From D towards DQG, one inequality at a time: H₂GeN with Ge–H1 at 2.2 Å, (5e, 5o)

The model geometry is planar C2v, with these bond lengths in Å: Ge–N 1.73; each Ge–H 1.53. Angle: H1–Ge–H2 115°. From there Ge–H1 is set to 2.2 Å, the pieces moving rigidly. H is the Coulomb Hamiltonian of 5 electrons in the 5 natural orbitals of a ²A′ CASSCF/cc-pVDZ solution, with 18 inner orbitals (14 a′, 4 a″) kept full. This finite model is defined by its integrals in double precision, and its lower bounds say nothing about the continuum.

Orbitals (Cs labels; main atomic weights):
1 (a′): σ(Ge–H1); H1 1s 48%, Ge 4p 35%
2 (a″): π(Ge–N); N 2p 59%, Ge 4p 40%
3 (a′): N 2p
4 (a″): π*(Ge–N); Ge 4p 59%, N 2p 41%
5 (a′): σ*(Ge–H1); H1 1s 44%, Ge 4p 26%

The determinant Φ with occupations |22100⟩ and unpaired spins up lies at −2130.7409 hartree. E is H's lowest doublet eigenvalue, in millihartree (mEh) from there, and −E will be called the correlation energy. Starting from the D lower bound, how much does each short violated inequality of type Q or G buy?

Energy bounds are rounded outwards (lower ones down, upper ones up). The gaps and percentages that follow come from the printed numbers.

⟨H⟩ is linear in the one- and two-electron density matrices (the moments), so its minimum under conditions that every state obeys is a lower bound, here certified in interval arithmetic. The minimizing moments are called the optimum. With annihilators a, occupations n = a†a and their total N, ⟨B†B⟩ ≥ 0 for any linear combination B of monomials aa (D), a†a† (Q) or a†a (G). With S_z = S = 1/2, the sum rules are ⟨X(N↑ − 3)⟩ = ⟨X(N↓ − 2)⟩ = ⟨XS₊⟩ = 0 for X = 1 or a†a.

Full CI (39 ²A′ functions) gives a state Ψ with the leading weights |22100⟩ 0.832, |20120⟩ 0.065, |02102⟩ 0.041, |21110⟩ 0.024, |12101⟩ 0.011, |11111⟩ 0.0053 and occupations 1.875, 1.822, 0.999, 0.178, 0.127. Ψ proves E ≤ −85.98 and is numerically exact, so a lower bound's gap to that is its own slack. D gives E ≥ −1341.2, a gap of 1460% of the correlation energy, and DQG gives E ≥ −90.66 (5.4%, in 0.2 s). Each step below finds a few monomials that expose a violation in the last optimum, imposes the condition on all their combinations (a small block of its matrix), and minimizes again. Progress is given as a share of the way from D to DQG. Moments are uncertified, and those of the D optimum include the occupations 2.151, 1.767, 0.120, 0.733, 0.229.

Step 1. The optimum violates Q on orbital 1 [σ(Ge–H1)]. For B = a†₁↑a†₁↓, B†B = (1−n₁↑)(1−n₁↓) = 1 − n₁↑ − n₁↓ + n₁↑n₁↓ has the mean 0.051 in Ψ, but −1.151 in that optimum. Then E ≥ −1122.3, up by 218.9, and 18% of the way.

Step 2. The optimum violates G on orbitals 1 [σ(Ge–H1)], 2 [π(Ge–N)] and 5 [σ*(Ge–H1)]. Take B₁ = a†₁↑a₂↓ and B₂ = a†₅↑a₂↓.
rounded mean of | Ψ | after step 1
B₁†B₁ = (1−n₁↑)n₂↓ = n₂↓ − n₁↑n₂↓ | 0.048 | −0.129
B₂†B₂ = n₂↓(1−n₅↑) = n₂↓ − n₂↓n₅↑ | 0.840 | −0.340
B₁†B₂ = −n₂↓a†₅↑a₁↑ | −0.049 | −0.934
The last column's −0.340 for B₂ is already impossible, and the cross term makes it worse. For B = B₁ + B₂, ⟨B†B⟩ = −0.129 − 0.340 − 2×0.934 = −2.337, against 0.790 in Ψ. Then E ≥ −1120.8, up by 1.5, and 18% of the way.

Step 3. The optimum violates G on orbitals 1 [σ(Ge–H1)], 3 [N 2p] and 5 [σ*(Ge–H1)]. Take B₁ = a†₅↑a₃↓ and B₂ = a†₁↑a₃↓.
rounded mean of | Ψ | after step 2
B₁†B₁ = n₃↓(1−n₅↑) = n₃↓ − n₃↓n₅↑ | 0.018 | −0.089
B₂†B₂ = (1−n₁↑)n₃↓ = n₃↓ − n₁↑n₃↓ | 0.006 | −0.205
B₁†B₂ = −n₃↓a†₁↑a₅↑ | 0.001 | −1.113
The last column's −0.205 for B₂ is already impossible, and the cross term makes it worse. For B = B₁ + B₂, ⟨B†B⟩ = −0.089 − 0.205 − 2×1.113 = −2.520, against 0.026 in Ψ. Then E ≥ −968.3, up by 152.5, and 30% of the way.

Step 4. The optimum violates Q on orbital 2 [π(Ge–N)]. For B = a†₂↑a†₂↓, B†B = (1−n₂↑)(1−n₂↓) = 1 − n₂↑ − n₂↓ + n₂↑n₂↓ has the mean 0.071 in Ψ, but −0.505 in that optimum. Then E ≥ −955.9, up by 12.4, and 31% of the way.

Step 5. The optimum violates G on orbitals 2 [π(Ge–N)], 4 [π*(Ge–N)] and 5 [σ*(Ge–H1)]. Take B₁ = a†₄↑a₅↑ and B₂ = a†₂↑a₅↑.
rounded mean of | Ψ | after step 4
B₁†B₁ = (1−n₄↑)n₅↑ = n₅↑ − n₄↑n₅↑ | 0.063 | 0.198
B₂†B₂ = (1−n₂↑)n₅↑ = n₅↑ − n₂↑n₅↑ | 0.009 | −0.113
B₁†B₂ = −n₅↑a†₂↑a₄↑ | 0.006 | 0.521
The last column's −0.113 for B₂ is already impossible, and the cross term makes it worse. For B = B₁ − B₂, ⟨B†B⟩ = 0.198 − 0.113 − 2×0.521 = −0.957, against 0.060 in Ψ. Then E ≥ −954.0, up by 1.9, and 31% of the way.

Step 6. The optimum violates G on orbitals 1 [σ(Ge–H1)], 2 [π(Ge–N)] and 4 [π*(Ge–N)]. Take B₁ = a†₄↑a₁↑ and B₂ = a†₂↑a₁↑.
rounded mean of | Ψ | after step 5
B₁†B₁ = n₁↑(1−n₄↑) = n₁↑ − n₁↑n₄↑ | 0.854 | 0.316
B₂†B₂ = n₁↑(1−n₂↑) = n₁↑ − n₁↑n₂↑ | 0.075 | −0.066
B₁†B₂ = −n₁↑a†₂↑a₄↑ | 0.077 | 0.596
The last column's −0.066 for B₂ is already impossible, and the cross term makes it worse. For B = B₁ − B₂, ⟨B†B⟩ = 0.316 − 0.066 − 2×0.596 = −0.942, against 0.775 in Ψ. Then E ≥ −951.0, up by 3.0, and 31% of the way.

Step 7. The optimum violates Q on orbitals 1 [σ(Ge–H1)] and 5 [σ*(Ge–H1)]. Take B₁ = a†₅↑a†₅↓ and B₂ = a†₁↓a†₅↑.
rounded mean of | Ψ | after step 6
B₁†B₁ = (1−n₅↑)(1−n₅↓) = 1 − n₅↑ − n₅↓ + n₅↑n₅↓ | 0.923 | 0.057
B₂†B₂ = (1−n₁↓)(1−n₅↑) = 1 − n₁↓ − n₅↑ + n₁↓n₅↑ | 0.005 | −0.090
B₁†B₂ = (1 − n₅↑)a†₁↓a₅↓ | −0.045 | 0.385
The last column's −0.090 for B₂ is already impossible, and the cross term makes it worse. For B = B₁ − B₂, ⟨B†B⟩ = 0.057 − 0.090 − 2×0.385 = −0.803, against 1.018 in Ψ. Then E ≥ −929.7, up by 21.3, and 33% of the way.

Step 8. The optimum violates G on orbitals 1 [σ(Ge–H1)], 2 [π(Ge–N)], 3 [N 2p] and 4 [π*(Ge–N)]. Take B₁ = a†₄↓a₂↓ and B₂ = a†₃↑a₁↑.
rounded mean of | Ψ | after step 7
B₁†B₁ = n₂↓(1−n₄↓) = n₂↓ − n₂↓n₄↓ | 0.900 | 0.613
B₂†B₂ = n₁↑(1−n₃↑) = n₁↑ − n₁↑n₃↑ | 0.033 | 0.003
B₁†B₂ = a†₂↓a₄↓a†₃↑a₁↑ = −a†₂↓a†₃↑a₄↓a₁↑ | 0.004 | −0.749
In the last column the cross term's size exceeds the Cauchy–Schwarz limit √(0.613×0.003) = 0.043. For B = B₁ + B₂, ⟨B†B⟩ = 0.613 + 0.003 − 2×0.749 = −0.882, against 0.941 in Ψ. Then E ≥ −901.0, up by 28.7, and 35% of the way.

Step 9. The optimum violates Q on orbitals 1 [σ(Ge–H1)] and 3 [N 2p]. Take B₁ = a†₁↑a†₁↓ and B₂ = a†₃↑a†₃↓.
rounded mean of | Ψ | after step 8
B₁†B₁ = (1−n₁↑)(1−n₁↓) = 1 − n₁↑ − n₁↓ + n₁↑n₁↓ | 0.051 | 0.000
B₂†B₂ = (1−n₃↑)(1−n₃↓) = 1 − n₃↑ − n₃↓ + n₃↑n₃↓ | 0.008 | −0.061
B₁†B₂ = a₁↓a₁↑a†₃↑a†₃↓ = a†₃↑a†₃↓a₁↓a₁↑ | −0.002 | −0.378
The last column's −0.061 for B₂ is already impossible, and the cross term makes it worse. For B = B₁ + B₂, ⟨B†B⟩ = 0.000 − 0.061 − 2×0.378 = −0.817, against 0.055 in Ψ. Then E ≥ −870.2, up by 30.8, and 38% of the way.

Step 10. The optimum violates Q on orbitals 1 [σ(Ge–H1)] and 5 [σ*(Ge–H1)]. Take B₁ = a†₁↑a†₁↓ and B₂ = a†₁↑a†₅↓.
rounded mean of | Ψ | after step 9
B₁†B₁ = (1−n₁↑)(1−n₁↓) = 1 − n₁↑ − n₁↓ + n₁↑n₁↓ | 0.051 | 0.008
B₂†B₂ = (1−n₁↑)(1−n₅↓) = 1 − n₁↑ − n₅↓ + n₁↑n₅↓ | 0.008 | −0.033
B₁†B₂ = −(1 − n₁↑)a†₅↓a₁↓ | 0.010 | −0.332
The last column's −0.033 for B₂ is already impossible, and the cross term makes it worse. For B = B₁ + B₂, ⟨B†B⟩ = 0.008 − 0.033 − 2×0.332 = −0.689, against 0.079 in Ψ. Then E ≥ −826.8, up by 43.4, and 41% of the way.

Some later steps, taken in the same way:
step | type | the block's lowest eigenvalue | E ≥ | of the way | gap over −E
15 | Q | −0.28 | −734.3 | 49% | 754%
20 | G | −0.24 | −686.2 | 52% | 698%
30 | Q | −0.15 | −604.6 | 59% | 603%
40 | G | −0.16 | −553.3 | 63% | 544%

At step 10, withdrawing the block of step 1, 2, 3, 4, 5, 6, 7, 8, 9 or 10 would cost under 0.1, 84.1, 65.0, under 0.1, 17.8, 44.8, 32.4, 38.3, 41.1 or 43.4 mEh. After step 40, the whole matrices still have an eigenvalue of −0.46 in Q and −1.2 in G.